Casimir inequalities for a spin-(½, ½, 3/2) Heisenberg strip with three sites, two triangles and two pentagons per cell

Each cell n ∈ ℤ has spins aₙ, bₙ and cₙ of lengths ½, ½ and 3/2 (ħ = 1), and

H = Σₙ [aₙ·bₙ + aₙ·cₙ + aₙ·bₙ₊₁ + bₙ·cₙ + bₙ·bₙ₊₁ + cₙ·aₙ₊₂].

Bound the ground-state energy per cell, e, in exact rationals by adding angular momenta.

Bounds and percentage ranges are rounded outwards (lower ends down, upper ends up), but a fraction's decimal after ≈ is rounded to the nearest. The gap and percentages come from the printed bounds.

Averaged over n, let x = ⟨aₙ·bₙ⟩, y = ⟨aₙ·cₙ⟩, z = ⟨aₙ·bₙ₊₁⟩, u = ⟨bₙ·cₙ⟩, v = ⟨bₙ·bₙ₊₁⟩ and w = ⟨cₙ·aₙ₊₂⟩, so that e = x + y + z + u + v + w. A block here is two groups of spins, with one coupling inside each and one between them. The pairs in a group of total length A add up to [A(A + 1) − Σs(s + 1)]/2, and groups of lengths A ≥ B have a scalar product in [−B(A + 1), AB]. A block's lowest level is a linear inequality on the means, and a linear program combines these.

Single bonds give x ≥ −3/4, y ≥ −5/4, z ≥ −3/4, u ≥ −5/4, v ≥ −3/4 and w ≥ −5/4, so e ≥ −3/4 − 5/4 − 3/4 − 5/4 − 3/4 − 5/4 = −6.

Blocks of three spins:
- With a₁ + b₁ of length 0 or 1, 2 c₁·(a₁ + b₁) + 5 a₁·b₁ is at least 0 − 15/4 = −15/4 or −5 + 5/4 = −15/4, so 5x + 2y + 2u ≥ −15/4 (the last optimum had −35/4).
- (a₁ + b₁ + b₂)² ≥ 3/4 (spin ½ or more) puts its three pairs' sum at or above (3/4 − 3×3/4)/2, so x + z + v ≥ −3/4 (was −9/4).
- a₃·(c₁ + c₃) ≥ −½×(3 + 1), so y + w ≥ −2 (was −5/2).
- b₂·(a₁ + c₂) ≥ −½×(2 + 1), so z + u ≥ −3/2 (was −2).
- a₃·(c₁ + b₄) ≥ −½×(2 + 1), so z + w ≥ −3/2 (was −2).
- b₁·(c₁ + b₂) ≥ −½×(2 + 1), so u + v ≥ −3/2 (was −2).
Then e = (1/10)(5x + 2y + 2u) + (1/2)(x + z + v) + (4/5)(y + w) + (3/10)(z + u) + (1/5)(z + w) + (1/2)(u + v) ≥ −3/8 − 3/8 − 8/5 − 9/20 − 3/10 − 3/4 = −77/20 = −3.85. An optimal point is x = 1/20, y = −9/10, z = −2/5, u = −11/10, v = −2/5, w = −11/10.

Blocks of up to four spins:
- With a₁ + b₁ of length 0 or 1, (a₁ + b₁)·(c₁ + b₂) + 3 a₁·b₁ is at least 0 − 9/4 = −9/4 or −3 + 3/4 = −9/4, so 3x + y + z + u + v ≥ −9/4 (was −53/20).
- With a₁ + c₁ of length 1 or 2, 4 b₁·(a₁ + c₁) + a₁·c₁ is at least −4 − 5/4 = −21/4 or −6 + 3/4 = −21/4, so 4x + y + 4u ≥ −21/4.
- a₃·(c₁ + c₃ + b₄) ≥ −½×(7/2 + 1), so y + z + w ≥ −9/4 (was −12/5).
- b₂·(b₁ + c₂ + b₃) ≥ −½×(5/2 + 1), so u + 2v ≥ −7/4 (was −19/10).
Then e = (1/5)(3x + y + z + u + v) + (1/10)(4x + y + 4u) + (1/2)(y + z + w) + (1/5)(y + w) + (3/10)(z + w) + (2/5)(u + 2v) ≥ −9/20 − 21/40 − 9/8 − 2/5 − 9/20 − 7/10 = −73/20 = −3.65. An optimal point is x = 3/40, y = −3/4, z = −1/4, u = −6/5, v = −11/40, w = −5/4. Such blocks of five or six gain nothing in x, y, z, u, v and w alone.

Bring in the uncoupled p = ⟨cₙ·bₙ₊₂⟩ and q = ⟨cₙ·cₙ₊₂⟩, which must cancel in the end:
- With c₁ + b₃ + c₃ of length ½, 3/2, 5/2 or 7/2, 7 a₃·(c₁ + b₃ + c₃) + c₁·b₃ + c₁·c₃ + b₃·c₃ is at least −21/4 − 15/4 = −9, −35/4 − 9/4 = −11, −49/4 + 1/4 = −12 or −63/4 + 15/4 = −12, so 7x + 7y + u + 7w + p + q ≥ −12.
- b₂·(a₁ + b₁ + c₂) ≥ −½×(5/2 + 1), so z + u + v ≥ −7/4.
- b₂·(a₁ + b₁ + c₂ + b₃) ≥ −½×(3 + 1), so z + u + 2v ≥ −2.
- With b₃ + c₃ of length 1 or 2, −4 c₁·(b₃ + c₃) + 3 b₃·c₃ is at least −6 − 15/4 = −39/4 or −12 + 9/4 = −39/4, so 3u − 4p − 4q ≥ −39/4.
Then e = (1/15)(3x + y + z + u + v) + (4/35)(7x + 7y + u + 7w + p + q) + (2/15)(y + z + w) + (8/15)(z + u + v) + (1/5)(z + u + 2v) + (1/15)(z + w) + (1/35)(3u − 4p − 4q) ≥ −3/20 − 48/35 − 3/10 − 14/15 − 2/5 − 1/10 − 39/140 = −53/15 ≈ −3.5333. An optimal point is x = 1/12, y = −3/4, z = −23/60, u = −67/60, v = −1/4, w = −67/60, p = −2/15, q = 26/15.

Bring in the uncoupled r = ⟨bₙ·cₙ₊₁⟩ and t = ⟨aₙ·cₙ₊₁⟩, which must cancel in the end:
- With a₁ + b₁ + c₂ of length ½, 3/2 or 5/2, 5 b₂·(a₁ + b₁ + c₂) + a₁·b₁ + a₁·c₂ + b₁·c₂ is at least −15/4 − 9/4 = −6, −25/4 − 3/4 = −7 or −35/4 + 7/4 = −7, so x + 5z + 5u + 5v + r + t ≥ −7.
- With a₁ + b₁ of length 0 or 1, −2 c₂·(a₁ + b₁) + 3 a₁·b₁ is at least 0 − 9/4 = −9/4 or −3 + 3/4 = −9/4, so 3x − 2r − 2t ≥ −9/4.
Then e = (4/35)(7x + 7y + u + 7w + p + q) + (2/25)(x + 5z + 5u + 5v + r + t) + (1/25)(3x − 2r − 2t) + (1/5)(y + z + w) + (1/5)(z + u + v) + (1/5)(z + u + 2v) + (1/35)(3u − 4p − 4q) ≥ −48/35 − 14/25 − 9/100 − 9/20 − 7/20 − 2/5 − 39/140 = −7/2 = −3.5. An optimal point is x = 1/4, y = −3/4, z = −1/4, u = −5/4, v = −1/4, w = −5/4, p = −3/4, q = 9/4, r = 3/4, t = 3/4.

All two-group blocks of up to six among nine consecutive spins (ordered a₁, b₁, c₁, a₂, …), with 24 unknowns, stay at −7/2. The uncoupled p, q, r and t were picked with hindsight, by trying subsets of the means in this program's certificate.

From above, take products of blocks in which two groups at full length are coupled to their least total spin. The projection theorem gives the moments, and a bond between blocks has their product. Periods of 1, 2 and 3 cells were searched.
- Single spins, repeated every two cells: point a₁, b₁, c₂ up and c₁, a₂, b₂ down. Then x = 1/4, y = −3/4, z = −1/4, u = −3/4, v = −1/4 and w = −3/4, so e ≤ −5/2 = −2.5.
- Pairs, repeated every two cells: couple c₁ with b₁ to total spin 1, pointing down, so that ⟨b₁·c₁⟩ = −5/4, ⟨cᶻ₁⟩ = −5/4 and ⟨bᶻ₁⟩ = 1/4; likewise c₂ with b₂, pointing up; point a₁ up and a₂ down. Then x = 1/8, y = −5/8, z = −1/8, u = −5/4, v = −1/16 and w = −5/8, so e ≤ −41/16 = −2.5625.
- Up to four spins, repeated every two cells: couple a₁ + c₂ (spin 2) with b₂ to total spin 3/2, pointing up, so that ⟨a₁·b₂⟩ = −3/8, ⟨b₂·c₂⟩ = −9/8, ⟨aᶻ₁⟩ = 9/20, ⟨cᶻ₂⟩ = 27/20 and ⟨bᶻ₂⟩ = −3/10; likewise a₂ + c₃ with b₃, pointing down. Then x = 27/200, y = −243/400, z = −3/8, u = −9/8, v = −9/100 and w = −243/400, so e ≤ −267/100 = −2.67.

Numerically, locally translation-invariant density matrices on 9 spins certify e ≥ −3.353 (2 s for the best cluster tried), and a matrix-product state of bond dimension 32 certifies e ≤ −3.251 (2 s). The gap between the rational bounds −7/2 and −267/100 is 0.830, about 26% of |e| ≈ 3.251. By the numerical bounds, the rational lower bound's own error is 17 to 30% of that gap.

The matrix-product state has x = 0.212, y = −0.913, z = −0.239, u = −1.078, v = −0.259, w = −0.974, p = −0.540, q = 1.868, r = 0.589 and t = 0.571 (uncertified). Its excess over −7/2, which includes its own error, is the sum of each inequality's slack times its multiplier:

inequality | slack | multiplier | product
7x + 7y + u + 7w + p + q ≥ −12 | 0.525 | 4/35 | 0.060
x + 5z + 5u + 5v + r + t ≥ −7 | 0.492 | 2/25 | 0.039
3x − 2r − 2t ≥ −9/4 | 0.566 | 1/25 | 0.023
y + z + w ≥ −9/4 | 0.124 | 1/5 | 0.025
z + u + v ≥ −7/4 | 0.174 | 1/5 | 0.035
z + u + 2v ≥ −2 | 0.165 | 1/5 | 0.033
3u − 4p − 4q ≥ −39/4 | 1.204 | 1/35 | 0.034

These products, from the rounded means, add up to 0.249.

With coupling J on the w bonds, e = x + y + z + u + v + Jw. Leaving out the uncoupled pairs, the inequalities above give:

J | optimal x, y, z, u, v, w | e ≥
0 to 7/10 | 1/4, −5/4, −1/4, −5/4, −1/4, −3/4 | −11/4 − (3/4)J
7/10 to 4 | 3/40, −3/4, −1/4, −6/5, −11/40, −5/4 | −12/5 − (5/4)J